Casimir inequalities for a spin-½ Heisenberg strip with three sites and one square per cell

Each cell n ∈ ℤ has spins aₙ, bₙ and cₙ of length ½ (ħ = 1), and

H = Σₙ [aₙ·bₙ + cₙ·aₙ₊₁ + 4 aₙ·aₙ₊₁ + bₙ·cₙ].

Bound the ground-state energy per cell, e, in exact rationals by adding angular momenta.

Bounds and percentage ranges are rounded outwards (lower ends down, upper ends up). The gap and percentages come from the printed bounds.

Averaged over n, let x = ⟨aₙ·bₙ + cₙ·aₙ₊₁⟩/2, y = ⟨aₙ·aₙ₊₁⟩ and z = ⟨bₙ·cₙ⟩, so that e = 2x + 4y + z. A block here is two groups of spins, with one coupling inside each and one between them. The pairs in a group of total length A add up to [A(A + 1) − Σs(s + 1)]/2, and groups of lengths A ≥ B have a scalar product in [−B(A + 1), AB]. A block's lowest level, averaged over its images under the lattice's symmetries, is a linear inequality on the means, and a linear program combines these.

Single bonds give x ≥ −3/4, y ≥ −3/4 and z ≥ −3/4, so e ≥ −3/2 − 3 − 3/4 = −21/4 = −5.25.

Blocks of three spins:
- a₂·(c₁ + b₂) ≥ −½×(1 + 1), so x ≥ −1/2 (the last optimum had −3/4).
- b₁·(a₁ + c₁) ≥ −½×(1 + 1), so x + z ≥ −1 (was −3/2).
- a₂·(a₁ + a₃) ≥ −½×(1 + 1), so y ≥ −1/2 (was −3/4).
Then e = x + (x + z) + 4y ≥ −1/2 − 1 − 2 = −7/2 = −3.5. An optimal point is x = −1/2, y = −1/2, z = −1/2.

Blocks of four spins:
- a₂·(a₁ + c₁ + a₃) ≥ −½×(3/2 + 1), so x + 2y ≥ −5/4 (was −3/2).
Then e = (x + 2y) + (x + z) + 2y ≥ −5/4 − 1 − 1 = −13/4 = −3.25. An optimal point is x = −1/4, y = −1/2, z = −3/4. Such blocks of five or six gain nothing in x, y and z alone.

All two-group blocks of up to six among seven consecutive spins (ordered a₁, b₁, c₁, a₂, …), with 12 unknowns, stay at −13/4.

From above, take products of blocks in which two groups at full length are coupled to their least total spin. The projection theorem gives the moments, and a bond between blocks has their product. Periods of 1, 2 and 3 cells were searched.
- Single spins, repeated every two cells: point a₁, c₁, b₂ up and b₁, a₂, c₂ down. Then x = −1/4, y = −1/4 and z = −1/4, so e ≤ −7/4 = −1.75.
- Pairs, repeated every two cells: couple a₁ with a₂ to a singlet, so that ⟨a₁·a₂⟩ = −3/4; likewise b₁ with c₁; likewise b₂ with c₂. Then x = 0, y = (−3/4 + 0)/2 = −3/8 and z = −3/4, so e ≤ −9/4 = −2.25.
- Up to five spins: nothing lower was found.

Numerically, locally translation-invariant density matrices on 11 spins certify e ≥ −2.886 (1 s for the best cluster tried), and a matrix-product state of bond dimension 32 certifies e ≤ −2.704 (2 s). The gap between the rational bounds −13/4 and −9/4 is 1.00, about 37% of |e| ≈ 2.704. By the numerical bounds, the rational lower bound's own error is 36 to 55% of that gap.

The matrix-product state has x = −0.189, y = −0.415 and z = −0.667 (uncertified). Its excess over −13/4, which includes its own error, is the sum of each inequality's slack times its multiplier:

inequality | slack | multiplier | product
x + 2y ≥ −5/4 | 0.231 | 1 | 0.231
x + z ≥ −1 | 0.144 | 1 | 0.144
y ≥ −1/2 | 0.085 | 2 | 0.170

These products, from the rounded means, add up to 0.545.

With coupling J on the x and z bonds, e = 2Jx + 4y + Jz. Other blocks then matter too:
- a₂·(a₁ + c₁ + b₂ + a₃) ≥ −½×(2 + 1), so x + y ≥ −3/4.

J | optimal x, y, z | e ≥
0 to 4 | −1/4, −1/2, −3/4 | −2 − (5/4)J
4 to 16 | −1/2, −1/4, −1/2 | −1 − (3/2)J